Ising tree of seven spins with a uniform cavity mode

With Pauli matrices X, Y, Z, and no cut-off on the quanta, whose energy is the unit,
H = h + a†a + gV(a + a†), g = 0.3,
h = 0.25(X₁ + X₂ + X₃ + X₄ + X₅ + X₆ + X₇) + 0.5(Z₁Z₂ + Z₂Z₃ + Z₃Z₄ + Z₃Z₅ + Z₃Z₆ + Z₃Z₇),
V = Z₁ + Z₂ + Z₃ + Z₄ + Z₅ + Z₆ + Z₇.
Enclose the lowest energy E.

Bounds are rounded outwards (lower ones down, upper ones up). Gaps come from the printed numbers.

h has the lowest level −3.347. With |A|² = A†A, dropping |a + gV|² leaves h − 0.09V² ≥ −4.534, where
V² = 7 + 2(Z₁Z₂ + Z₁Z₃ + Z₁Z₄ + Z₁Z₅ + Z₁Z₆ + Z₁Z₇ + Z₂Z₃ + Z₂Z₄ + Z₂Z₅ + Z₂Z₆ + Z₂Z₇ + Z₃Z₄ + Z₃Z₅ + Z₃Z₆ + Z₃Z₇ + Z₄Z₅ + Z₄Z₆ + Z₄Z₇ + Z₅Z₆ + Z₅Z₇ + Z₆Z₇).
The bound ignores the commutators
C = [h, V] = −0.5i(Y₁ + Y₂ + Y₃ + Y₄ + Y₅ + Y₆ + Y₇),
D = [V, C] = −X₁ − X₂ − X₃ − X₄ − X₅ − X₆ − X₇,
C†C = 1.75 + 0.5(Y₁Y₂ + Y₁Y₃ + Y₁Y₄ + Y₁Y₅ + Y₁Y₆ + Y₁Y₇ + Y₂Y₃ + Y₂Y₄ + Y₂Y₅ + Y₂Y₆ + Y₂Y₇ + Y₃Y₄ + Y₃Y₅ + Y₃Y₆ + Y₃Y₇ + Y₄Y₅ + Y₄Y₆ + Y₄Y₇ + Y₅Y₆ + Y₅Y₇ + Y₆Y₇).

Eigenstates have ⟨[H, Va]⟩ = ⟨(C − V)a − gV²⟩ = 0. Adding cg times this and its adjoint turns the square into |a + g(1 − c)V − gcC|², and leaves h − g²[(1 + c²)V² − c(1 − c)D + c²C†C]. Its lowest level, a lower bound on E for any c, is at least −4.531 at c = 0.02, −4.531 at 0.03, −4.530 at 0.05, −4.538 at 0.1 and −4.557 at 0.15 (near the best of eleven values tried, 60 ms in all). For c = 0.05 the operator is
h − 0.090225V² + 0.004275D − 0.000225C†C = −0.63196875 + 0.245725(X₁ + X₂ + X₃ + X₄ + X₅ + X₆ + X₇) − 0.0001125(Y₁Y₂ + Y₁Y₃ + Y₁Y₄ + Y₁Y₅ + Y₁Y₆ + Y₁Y₇ + Y₂Y₃ + Y₂Y₄ + Y₂Y₅ + Y₂Y₆ + Y₂Y₇ + Y₃Y₄ + Y₃Y₅ + Y₃Y₆ + Y₃Y₇ + Y₄Y₅ + Y₄Y₆ + Y₄Y₇ + Y₅Y₆ + Y₅Y₇ + Y₆Y₇) + 0.31955(Z₁Z₂ + Z₂Z₃ + Z₃Z₄ + Z₃Z₅ + Z₃Z₆ + Z₃Z₇) − 0.18045(Z₁Z₃ + Z₁Z₄ + Z₁Z₅ + Z₁Z₆ + Z₁Z₇ + Z₂Z₄ + Z₂Z₅ + Z₂Z₆ + Z₂Z₇ + Z₄Z₅ + Z₄Z₆ + Z₄Z₇ + Z₅Z₆ + Z₅Z₇ + Z₆Z₇).

The adiabatic bound works with the coordinate q = (a + a†)/2 instead. The zero-point energy of an oscillator of frequency κ gives a†a ≥ (1 − κ²)q² − (1 − κ)/2, and what is left can be minimized at each q. The lowest level of h + 0.6qV is concave in q, so it lies above its chords, and its slope is at most 4.2 in size. At q = 0, ±0.4, …, ±2.8 it is at least −3.348, −4.034, −4.851, −5.871, −7.001, −8.167, −9.349, −10.541. With κ = 0.1 the worst piece is −2.481 − 2.825q + 0.99q² − 0.45, at q ≈ 1.427, so E ≥ −4.947. A finer and wider grid gives −4.940 at κ = 0.1, and a coherent state at q = 1.4 gives E ≤ −4.468.

Ritz gives −3.852 with 1 quantum, −4.112 with 2, −4.391 with 4 and −4.4944 with 8. From below, E ≥ x if every 128×128 pivot Fₙ = h + n − x − (n + 1)g²VFₙ₊₁⁻¹V is positive, where a completed square shows Fₙ ≥ n/2 for large n. With that and Ritz at 29 quanta, E is in [−4.4961208, −4.4961207] (0.4 s). Relative to the shift from h's level (≈ 1.15) the gaps are 3.3% (square), 2.9% (commutator) and 39% (adiabatic).

uncertified means | h | V² | D | C†C
lowest level at c = 0 | −2.62 | 21.28 | 2.14 | 1.70
at c = 0.05 | −2.61 | 21.39 | 2.10 | 1.70
Ritz state, with ⟨a†a⟩ ≈ 1.9 | −2.54 | 21.91 | 1.88 | 1.79

As g varies, with the lower bounds on the left:
g | square | commutator (c) | adiabatic (κ) | E | coherent state
0.075 | −3.394 | −3.394 (0.1) | −3.563 (0.8) | [−3.391, −3.390] | −3.385
0.15 | −3.544 | −3.541 (0.1) | −3.827 (0.55) | [−3.530, −3.529] | −3.517
0.225 | −3.848 | −3.843 (0.1) | −4.190 (0.3) | [−3.816, −3.815] | −3.781
0.3 | −4.534 | −4.530 (0.05) | −4.940 (0.1) | [−4.497, −4.496] | −4.468
0.45 | −7.357 | −7.353 (0.02) | −7.703 (0.05) | [−7.284, −7.283] | −7.211
0.6 | −14.708 | −14.708 (0.01) | −15.195 (0) | [−14.696, −14.695] | −14.691